A particle in a wavy disc with the harmonics 1 and 6

A hard wall follows (0.8ρ cos t, ρ sin t), with ρ = 1 + 0.15 cos t − 0.05 cos 6t. Bound the lowest eigenvalue λ of the continuum −∇² inside.

Bounds, including those on the sums u and v, are rounded outwards (lower ones down, upper ones up). Percentages come from the printed bounds.

The area is 0.81π, so Faber–Krahn gives λ ≥ 7.139. In polar coordinates, these two sums solve −∇²ψ = k²ψ exactly, for k = 2.69 and 2.77:

u = J₀(2.69r) + 0.38 J₁(2.69r) cos θ − 0.32 J₂(2.69r) cos 2θ − 0.03 J₃(2.69r) cos 3θ − 0.59 J₄(2.69r) cos 4θ + 1.9 J₅(2.69r) cos 5θ − 20 J₆(2.69r) cos 6θ + 35 J₇(2.69r) cos 7θ
v = J₀(2.77r) + 0.4 J₁(2.77r) cos θ − 0.31 J₂(2.77r) cos 2θ − 0.81 J₄(2.77r) cos 4θ + 2.4 J₅(2.77r) cos 5θ − 17 J₆(2.77r) cos 6θ + 26 J₇(2.77r) cos 7θ

Along the part of the wall that symmetry doesn't repeat, with each term rounded to four decimals and left out if that gives zero:

t | r, θ | u on the wall | v on the wall
0° | 0.880, 0.0° | 0.0197 + 0.2003 − 0.1362 − 0.0058 − 0.0362 + 0.0290 − 0.0624 + 0.0189 = 0.0273 | −0.0169 + 0.2048 − 0.1354 − 0.0549 + 0.0418 − 0.0624 + 0.0171 = −0.0059
15° | 0.933, 18.5° | −0.0532 + 0.1782 − 0.1143 − 0.0037 − 0.0121 − 0.0017 + 0.0311 − 0.0178 = 0.0065 | −0.0894 + 0.1802 − 0.1131 − 0.0183 − 0.0024 + 0.0311 − 0.0160 = −0.0279
30° | 1.008, 35.8° | −0.1476 + 0.1350 − 0.0475 + 0.0023 + 0.0455 − 0.0530 + 0.1084 − 0.0153 = 0.0278 | −0.1819 + 0.1337 − 0.0466 + 0.0687 − 0.0761 + 0.1080 − 0.0138 = −0.0080
45° | 1.002, 51.3° | −0.1399 + 0.1052 + 0.0329 + 0.0068 + 0.0503 − 0.0119 − 0.0786 + 0.0444 = 0.0092 | −0.1744 + 0.1045 + 0.0324 + 0.0758 − 0.0170 − 0.0784 + 0.0400 = −0.0171
60° | 0.978, 65.2° | −0.1109 + 0.0737 + 0.0959 + 0.0070 + 0.0082 + 0.0385 − 0.0956 − 0.0043 = 0.0125 | −0.1462 + 0.0736 + 0.0945 + 0.0124 + 0.0553 − 0.0954 − 0.0038 = −0.0096
75° | 1.026, 77.9° | −0.1686 + 0.0337 + 0.1386 + 0.0047 − 0.0399 + 0.0499 + 0.0436 − 0.0518 = 0.0102 | −0.2022 + 0.0331 + 0.1358 − 0.0602 + 0.0715 + 0.0434 − 0.0466 = −0.0252
90° | 1.050, 90.0° | −0.1950 + 0.1534 − 0.0647 + 0.1649 = 0.0586 | −0.2275 + 0.1499 − 0.0973 + 0.1641 = −0.0108
105° | 0.950, 102.1° | −0.0750 − 0.0385 + 0.1323 − 0.0040 − 0.0310 − 0.0355 + 0.0285 + 0.0312 = 0.0080 | −0.1109 − 0.0388 + 0.1308 − 0.0469 − 0.0510 + 0.0284 + 0.0281 = −0.0603
120° | 0.835, 114.8° | 0.0853 − 0.0875 + 0.0838 − 0.0049 + 0.0048 − 0.0189 − 0.0396 + 0.0015 = 0.0245 | 0.0490 − 0.0902 + 0.0836 + 0.0073 − 0.0273 − 0.0397 + 0.0014 = −0.0159
135° | 0.809, 128.7° | 0.1229 − 0.1327 + 0.0274 − 0.0043 + 0.0245 + 0.0046 − 0.0240 − 0.0108 = 0.0076 | 0.0870 − 0.1373 + 0.0274 + 0.0373 + 0.0066 − 0.0241 − 0.0098 = −0.0129
150° | 0.786, 144.2° | 0.1583 − 0.1746 − 0.0381 − 0.0013 + 0.0196 + 0.0173 + 0.0271 + 0.0029 = 0.0112 | 0.1229 − 0.1813 − 0.0382 + 0.0298 + 0.0250 + 0.0272 + 0.0027 = −0.0119
165° | 0.697, 161.5° | 0.2966 − 0.2096 − 0.0828 + 0.0019 − 0.0044 + 0.0004 + 0.0060 + 0.0025 = 0.0106 | 0.2642 − 0.2201 − 0.0834 − 0.0067 + 0.0006 + 0.0060 + 0.0023 = −0.0371
180° | 0.640, 180.0° | 0.3855 − 0.2200 − 0.0919 + 0.0026 − 0.0116 − 0.0066 − 0.0102 − 0.0022 = 0.0456 | 0.3558 − 0.2324 − 0.0929 − 0.0178 − 0.0096 − 0.0102 − 0.0020 = −0.0091

A fine grid with a bound on the second derivative proves u ≥ 0.0049 and v ≤ −0.0059 on the whole wall. As v(0) = 1, a nodal domain of v lies inside, so λ ≤ 2.77² = 7.6729. If u were negative somewhere inside, that nodal domain would have the level 2.69², and so by Faber–Krahn an area of at least 0.7992π. For r ≤ 0.15, |Jₘ(x)| ≤ (x/2)ᵐ/m! gives u ≥ J₀(0.4035) − 0.084 > 0. The remaining area 0.7875π is too small. So u is positive, and by Barta λ ≥ 2.69² = 7.2361. Linear programs for the coefficients, which must leave a margin for the gaps in the grid, give:

highest order | lower | upper | gap/upper | time
0 | 5.1 | 14.2 | 64% | 0.2 s
1 | 5.24 | 9.78 | 46% | 0.4 s
2 | 6.64 | 8.25 | 20% | 0.3 s
4 | 6.68 | 8.08 | 17% | 0.5 s
7 | 7.30 | 7.58 | 3.7% | 0.7 s
11 | 7.37 | 7.51 | 1.9% | 1.1 s
17 | 7.418 | 7.458 | 0.54% | 1.7 s

The best lower bound, 7.418, beats Faber–Krahn by 3.9%.